Rydberg blockade on a king's graph with vacancies (17 atoms), at detuning Δ = 1

17 atoms sit on a square grid of spacing 1 (dots are empty):
  1  2  3  .  4  5
  .  6  .  7  8  9
 10  . 11 12  . 13
  . 14  . 15 16 17
A radius of 1.6 blockades 31 pairs. No such pair may be doubly excited. In units of half the Rabi frequency, H = −Σ σˣᵢ − Δk on the allowed configurations, where k counts excited atoms and Δ = 1. Bound the lowest energy E₀.

Bounds, including those on Hψ/ψ, ⟨k⟩ and the cliques' levels, are rounded outwards (lower ones down, upper ones up). Widths come from the printed bounds.

Keeping the blockade only inside the cliques {1,2,6}, {3,7}, {4,5,8,9}, {10,14}, {11,12,15}, {13,16,17} enlarges the space, which can only lower the energy. Each clique is then a superatom whose drive grows as √size, with lowest level −(1 + √(1 + 4×4))/2 > −2.562, −(1 + √(1 + 4×3))/2 > −2.303 and −(1 + √(1 + 4×2))/2 = −2, so E₀ ≥ −2.562 − 3×2.303 − 2×2 = −13.471.

Off-diagonal elements are ≤ 0, so E₀ ≥ min Hψ/ψ for any ψ > 0 (Barta). The N(k) configurations with k excitations leave at most F(k) atoms free to be excited. Take ψ = 0.77ᵏ. Then Hψ/ψ (last column) is lowest for an excited set that leaves the most free:
k | N | such a set | its free atoms | F | −k/0.77 − k − 0.77F ≥
0 | 1 | {} | {1…17} | 17 | −13.09
1 | 17 | {1} | {3,4,5,7…17} | 14 | −13.08
2 | 105 | {1,3} | {4,5,8…17} | 12 | −13.84
3 | 297 | {1,3,10} | {4,5,8,9,11,12,13,15,16,17} | 10 | −14.6
4 | 399 | {1,3,10,11} | {4,5,8,9,13,16,17} | 7 | −14.59
5 | 237 | {1,3,10,11,16} | {4,5,8,9} | 4 | −14.58
6 | 47 | {1,3,4,10,11,13} | {} | 0 | −13.8
So this ψ gives E₀ ≥ −14.60. From above, ψ = 0.85ᵏ weights the rows by N×0.7225ᵏ ≈ 1, 12.3, 54.8, 112, 109, 46.7, 6.69. The unrounded weights give ⟨k⟩ ≥ 3.408, so E₀ ≤ −(1 + 2/0.85)⟨k⟩ ≤ −11.42.

Now let ψ be any function of k. Barta gives E₀ ≥ −14.42 if every ratio r(k) = ψ(k+1)/ψ(k) has F(k)r(k) ≤ 14.42 − k − k/r(k−1). Rounding each down:
  r(0) = 14.42/17 → 0.8482
  r(1) = (14.42 − 1 − 1/0.8482)/14 → 0.8743
  r(2) = (14.42 − 2 − 2/0.8743)/12 → 0.8443
  r(3) = (14.42 − 3 − 3/0.8443)/10 → 0.7866
  r(4) = (14.42 − 4 − 4/0.7866)/7 → 0.7621
  r(5) = (14.42 − 5 − 5/0.7621)/4 → 0.7147
and finally 14.42 − 6 − 6/0.7147 ≈ 0.025 ≥ 0. This is a tridiagonal eigenproblem with squared off-diagonals (k+1)F(k) = 17, 28, 36, 40, 35, 24. Rayleigh's upper bound replaces F(k) by its mean (k+1)N(k+1)/N(k), giving 17, 2²×105/17 ≈ 24.7, 3²×297/105 ≈ 25.5, 4²×399/297 ≈ 21.5, 5²×237/399 ≈ 14.8, 6²×47/237 ≈ 7.14.

Barta's and Rayleigh's bounds, each optimized separately, with parameters counted after symmetry and widths relative to the 5.981 that driving provably gains below −6:
  ψ(k), from the two tridiagonal eigenvalues (6 parameters): [−14.4174, −11.4687], 49%
  a factor per excited atom (17 parameters, 0.1 s): [−13.4148, −11.9138], 25%
  × a function of k (22 parameters, 0.1 s): [−13.1035, −11.9191], 20%
  × a factor per free atom (36 parameters, 0.4 s): [−12.3209, −11.9733], 5.8%
  × pair factors at distance 2 in the blockade graph (68 parameters, 1 s): [−12.1944, −11.9758], 3.7%
  eigenvector (all 1103 configurations): [−11.9811, −11.9810]

Eigenvectors also give E₀ ≥ −11.0685 at Δ = 0.75 and −12.9647 at 1.25. By concavity in Δ, the ground state's ⟨k⟩ lies between 4(11.981 − 11.0685) = 3.65 and 4(12.9647 − 11.981) = 3.9348.